Levels of the one-dimensional well e^(−(x − 2)²) + e^(−(x + 2)²), from integrals of the potential

On the whole line, H = −d²/dx² − g v(x), with v = e^(−(x − 2)²) + e^(−(x + 2)²). Write its levels as −κ², with κ₁ > κ₂ > …. Bound κ₁ for g = 0.04, 0.12, 0.33, 0.6, 1.2 and 3, using only integrals of v and its derivatives. Relative errors are in brackets.

Bounds are rounded outwards (lower ones down, upper ones up). Percentages come from the printed numbers.

The Faddeev–Zakharov trace identities say that Σκ = I₁ + m₀, Σκ³ = I₃ − 3m₂, Σκ⁵ = I₅ + 5m₄ and Σκ⁷ = I₇ − 7m₆. The I are the Korteweg–de Vries integrals below, and mₙ = −∫₀^∞ kⁿ ln|t(k)| dk/π, where t is the transmission amplitude. Since |t| ≤ 1, the mₙ are moments of a positive measure, and dropping them gives bounds that alternate in direction.

Here v′ = (4 − 2x)e^(−(x − 2)²) + (−4 − 2x)e^(−(2 + x)²) and v″ = 2(7 − 8x + 2x²)e^(−(x − 2)²) + 2(7 + 8x + 2x²)e^(−(2 + x)²). Over the whole line, and enclosed in interval arithmetic,
∫v ≈ 3.5449077
∫v² ≈ 2.5074692
∫v³ ≈ 2.04679653
∫v⁴ ≈ 1.7724980
∫v′² ≈ 2.4940151
∫vv′² ≈ 1.3635133
∫v″² ≈ 7.6569483

I₁ = (1/4)∫gv ≈ 0.88622693g
I₃ = (3/16)∫g²v² ≈ 0.47015047g²
I₅ = (5/32)∫(g³v³ − g²v′²/2) ≈ 0.31981196g³ − 0.19484493g²
I₇ = (35/256)∫(g⁴v⁴ − 2g³vv′² + g²v″²/5) ≈ 0.24233371g⁴ − 0.37283567g³ + 0.20936968g²

For g ≤ 0.33 there is exactly one level: I₁ > 0 requires one, a wall at x = 0 removes at most one, and a validated node count finds none on either side of it. So κ₁ lies above I₁ and I₅^(1/5) (if I₅ > 0), and below I₃^(1/3) and I₇^(1/7). Cauchy–Schwarz does better: m₂² ≤ m₀m₄ raises the lower bound, and m₄² ≤ m₂m₆ lowers the upper one. Errors are measured from the middle of the node count's interval.
- g = 0.04: the four integrals are about 0.0354491, 0.000752241, −0.000291284 and 0.000311750. So κ₁ is above 0.0354 (42%), and below 0.0910 (48%) and 0.316 (413%). Cauchy–Schwarz leaves 0.0363 (41%) to 0.0804 (31%), and node counting gives 0.06156 < κ₁ < 0.06157.
- g = 0.12: the four integrals are about 0.106347, 0.00677017, −0.00225313 and 0.00242091. So κ₁ is above 0.106 (31%), and below 0.190 (24%) and 0.423 (176%). Cauchy–Schwarz leaves 0.113 (26%) to 0.169 (10%), and node counting gives 0.1531 < κ₁ < 0.1532.
- g = 0.33: the four integrals are about 0.292455, 0.0511994, −0.00972553 and 0.0122756. So κ₁ is above 0.292 (8.4%), and below 0.372 (17%) and 0.534 (68%). Cauchy–Schwarz leaves 0.3116 (2.3%) to 0.335 (5.1%), and node counting gives 0.31877 < κ₁ < 0.31878.

With any number of levels, κ₁³ ≤ I₃, κ₁⁷ ≤ I₇ and κ₁² ≥ I₅/I₃. If κ₁³ has to exceed I₃/2, then κ₁⁵ + (I₃ − κ₁³)^(5/3) ≥ I₅ is stronger.
- g = 0.6: the four integrals are about 0.531736, 0.169254, −0.00106479 and 0.0262470. So κ₁ is below 0.554 (17%) and 0.595 (26%), with no lower bound as I₅ < 0. Node counting gives 0.4729 < κ₁ < 0.4730, and numerically κ ≈ 0.4730 and 0.2480, whose cubes make up 72% of I₃.
- g = 1.2: the four integrals are about 1.06347, 0.677017, 0.272058 and 0.159735. So κ₁ is below 0.879 (20%) and 0.770 (5.0%), and above 0.633 (14%). As I₁ exceeds the best upper bound, there are at least two levels. Node counting gives 0.7331 < κ₁ < 0.7332, and numerically κ ≈ 0.7331 and 0.6085, whose cubes make up 91% of I₃.
- g = 3: the four integrals are about 2.65868, 4.23135, 6.88132 and 11.4468. So κ₁ is below 1.62 (25%) and 1.42 (9.4%), and above 1.275 (1.7%). As I₁ exceeds the best upper bound, there are at least two levels. Node counting gives 1.2976 < κ₁ < 1.2977, and numerically κ ≈ 1.298, 1.265 and 0.1668, whose cubes make up 99.6% of I₃.